Moment hierarchy for the mixed-spin (1/2, 1) Heisenberg model on a partly bond-decorated martini lattice, J = (1, 1)

Spins 1/2 (A and B sites) and 1 (C sites) sit on the infinite martini lattice with an extra site on each bond of one kind. Its 2D cell has seven sites (A1 to A3, B, C1 to C3), and B(0,−1) is B shifted by (0,−1) cells. Each cell's nine bonds form two symmetry classes:
class 1, J₁ = 1: A1–C1, A1–C2, A2–C1, A2–C3, A3–C2, A3–C3 (making hexagons)
class 2, J₂ = 1: A1–B(0,−1), A2–B, A3–B(−1,0) (original bonds, making three-arm stars)
H = Σ J Sᵢ·Sⱼ counts each bond once, with ħ = 1. Bound the ground-state energy per site, e.

Bounds and proved ranges are rounded outwards (lower ends down, upper ends up). Gaps and percentages come from the printed numbers.

Let c₁, c₂ be the means of ⟨S·S⟩ over each class. Then e = (6/7)c₁ + (3/7)c₂. Squares give a first bound. Their four-spin terms cancel by S×S = iS, and an unbonded pair is given its extreme S·S.
Let S be A1's spin, and L₁ the sum over C1, C2 and L₂ the spin of B(0,−1). For U = −3.5 S − 0.5 L₁ − 0.5 L₂ + iS×(L₁ + L₂) and V = 1.8 + S·(L₁ + L₂),
  0 ≤ U†·U + V² = 12.4275 + 12.1 S·L₁ + 12.1 S·L₂ + L₁² + 2L₁·L₂ + L₂².
On average S·L₁ = 2c₁, S·L₂ = c₂, L₁² ≤ 6, L₁·L₂ ≤ 1 and L₂² = 0.75, so 24.2 c₁ + 12.1 c₂ ≥ −21.1775.
Multiplying by 0.03542 gives e ≥ −0.75011 + R, with the remainder R = −0.00003 c₁ − 0.00002 c₂ (rounded away from zero). Since c₁ ≤ 1/2 and c₂ ≤ 1/4, R ≥ −0.00002. So e ≥ −0.7502.

Any state bounds e from above. These repeat a unit along the given cell vectors, perhaps with commuting or disjoint gates on top, so that interval arithmetic can evaluate them on the infinite lattice.
optimized unit | repeated by | e ≤
seven unentangled spins | (1,0) (0,1) | −0.5357
seven spins with 9 commuting gates exp(−iθSᶻSᶻ), one a bond, in local axes | (1,0) (0,1) | −0.7050
one 7-site cluster | (1,0) (0,1) | −0.7061
one 7-site cluster joined by one 4-site gate | (1,0) (0,1) | −0.7247

The matrix ⟨P†Q⟩ over any list of operators is positive semidefinite in every state. A ground state averaged over symmetries keeps its energy, so entries can be equated under translations and 6 point operations, and many vanish or coincide by spin symmetries and time reversal. Optimizing over the remaining entries, or moments, is a semidefinite program, whose dual certificate is verified in interval arithmetic. Lists are centred on A1, B and C1, with 1 included, and reach is the sum of an operator's sites' distances from the centre, in bonds. For example, with A1, C1, B(0,−1) as sites 0 to 2, the matrix's real part, summed over components, includes
P \ Q | S₀ | S₁ | S₂ | iS₀×S₁ | iS₀×S₂
S₀ | 3/4 | c₁ | c₂ | −c₁ | −c₂
S₁ | c₁ | 2 | ⟨S₁·S₂⟩ | c₁ | 0
S₂ | c₂ | ⟨S₁·S₂⟩ | 3/4 | 0 | c₂
iS₀×S₁ | −c₁ | c₁ | 0 | 1 − (1/2)c₁ | (1/2)⟨S₁·S₂⟩
iS₀×S₂ | −c₂ | 0 | c₂ | (1/2)⟨S₁·S₂⟩ | 3/8 − (1/2)c₂

rung | operators added (how many at each centre) | moments | e ≥ | relative gap to −0.7247 | uncertified c₁, c₂ | seconds
1 | Sᵢ to reach 1 (4+4+3) | 6 | −1.3713 | 89% | −1.22, −0.75 | <0.1
2 | Sᵢ to reach 6 (51+58+46) | 129 | −1.3713 | 89% | −1.22, −0.75 | <0.1
3 | Sᵢ·Sⱼ on bonds to reach 9 (39+39+31) | 244 | −0.9061 | 25% | −0.81, −0.50 | 0.2
4 | Sᵢ×Sⱼ on bonds to reach 7 (23+27+21) | 382 | −0.7705 | 6.3% | −0.73, −0.33 | 0.4
5 | rank-2 SᵢSⱼ on bonds to reach 7 (23+27+21) | 382 | −0.7705 | 6.3% | −0.73, −0.33 | 0.4
6 | products of spins two steps apart to reach 4 (51+54+42) | 922 | −0.7368 | 1.7% | −0.70, −0.32 | 1
7 | three-spin products to reach 3 (28+36+20) | 1331 | −0.7310 | 0.87% | −0.70, −0.31 | 2
8 | Sᵢ×Sⱼ on bonds to reach 11 (55+63+51); rank-2 SᵢSⱼ on bonds to reach 9 (39+39+31); products of spins two steps apart to reach 10 (225+252+198); three-spin products to reach 8 (84+72+64) | 4373 | −0.7305 | 0.80% | −0.70, −0.31 | 32
Rank 2 is the symmetric traceless part of the tensor product, and pairs two steps apart get all three products. Three-spin products live on connected triples, as Sᵢ(Sⱼ·Sₖ) and Sᵢ·(Sⱼ×Sₖ). The levels of a three-arm star require 2c₁ + c₂ ≥ −1.75, but rungs 1, 2, 3, 4 and 5 have −3.19, −3.19, −2.12, −1.79 and −1.79. Rung 6 has −1.72.

Starting from rung 7's −0.7310, each group of operators is either dropped or extended by one shell, and the extensions' gains were used to choose rung 8:
operators | e ≥ if dropped | next reach (how many) | moments | e ≥ if extended
Sᵢ | −0.7358 | 7 (71+73+61) | 1518 | −0.7310
Sᵢ·Sⱼ on bonds | −0.7314 | 11 (55+63+51) | 1442 | −0.7310
Sᵢ×Sⱼ on bonds | −0.7397 | 9 (39+39+31) | 1530 | −0.7309
rank-2 SᵢSⱼ on bonds | −0.7310 | 9 (39+39+31) | 1530 | −0.7310
products of spins two steps apart | −0.7334 | 6 (87+99+78) | 1729 | −0.7308
three-spin products | −0.7368 | 5 (32+48+28) | 1469 | −0.7309
Dropping Sᵢ×Sⱼ on bonds costs most, 0.0087 or 138% of that rung's gap. Adding Sᵢ·Sⱼ on bonds gained 0.4652 at first, but only 0.0004 of that is lost by dropping them now.

Rung 8 raises the −0.7502 worked out above to −0.7305, with a separate certificate that isn't printed. So −0.7305 ≤ e ≤ −0.7247, which is 0.1890 to 0.1948 below the unentangled state's −0.5357. Quantum Monte Carlo on 1008 sites at temperature 1/20 gives an uncertified −0.7244 ± 0.0001, which is 0.0003 above the upper bound, and so is ruled out for the infinite lattice's ground state. Minimizing and maximizing a mean under rung 7 and e ≤ −0.7247 bounds it too.
symmetry-averaged mean | rung 8, uncertified | best trial state | proved range
c₁ | −0.698 | −0.699 | −0.720 to −0.667
c₂ | −0.309 | −0.294 | −0.357 to −0.252
S·S on A1–A2 (2 steps) | 0.193 | not run | 0.152 to 0.223
S·S on A1–A2(0,−1) (2 steps) | 0.149 | not run | 0.085 to 0.197
S·S on A1–C3 (3 steps) | −0.382 | not run | −0.486 to −0.269
S·S on A1–B (3 steps) | −0.171 | not run | −0.235 to −0.098
S·S on A1–A2(−1,0) (4 steps) | 0.131 | not run | not run

At other values of J₂, rung 7 and a state with commuting gates, its repeating unit and angles chosen afresh for each row, give these bounds, beside the rung's uncertified means:
J₂ | e ≥ | e ≤ | relative gap | c₁ | c₂ | S·S on A1–A2
0.25 | −0.6465 | −0.6167 | 4.8% | −0.73 | −0.20 | 0.20
0.5 | −0.6706 | −0.6435 | 4.2% | −0.72 | −0.25 | 0.20
0.75 | −0.6991 | −0.6732 | 3.8% | −0.71 | −0.28 | 0.20
1.25 | −0.7654 | −0.7384 | 3.7% | −0.69 | −0.33 | 0.19
1.5 | −0.8018 | −0.7731 | 3.7% | −0.68 | −0.35 | 0.19
2 | −0.8782 | −0.8452 | 3.9% | −0.66 | −0.37 | 0.18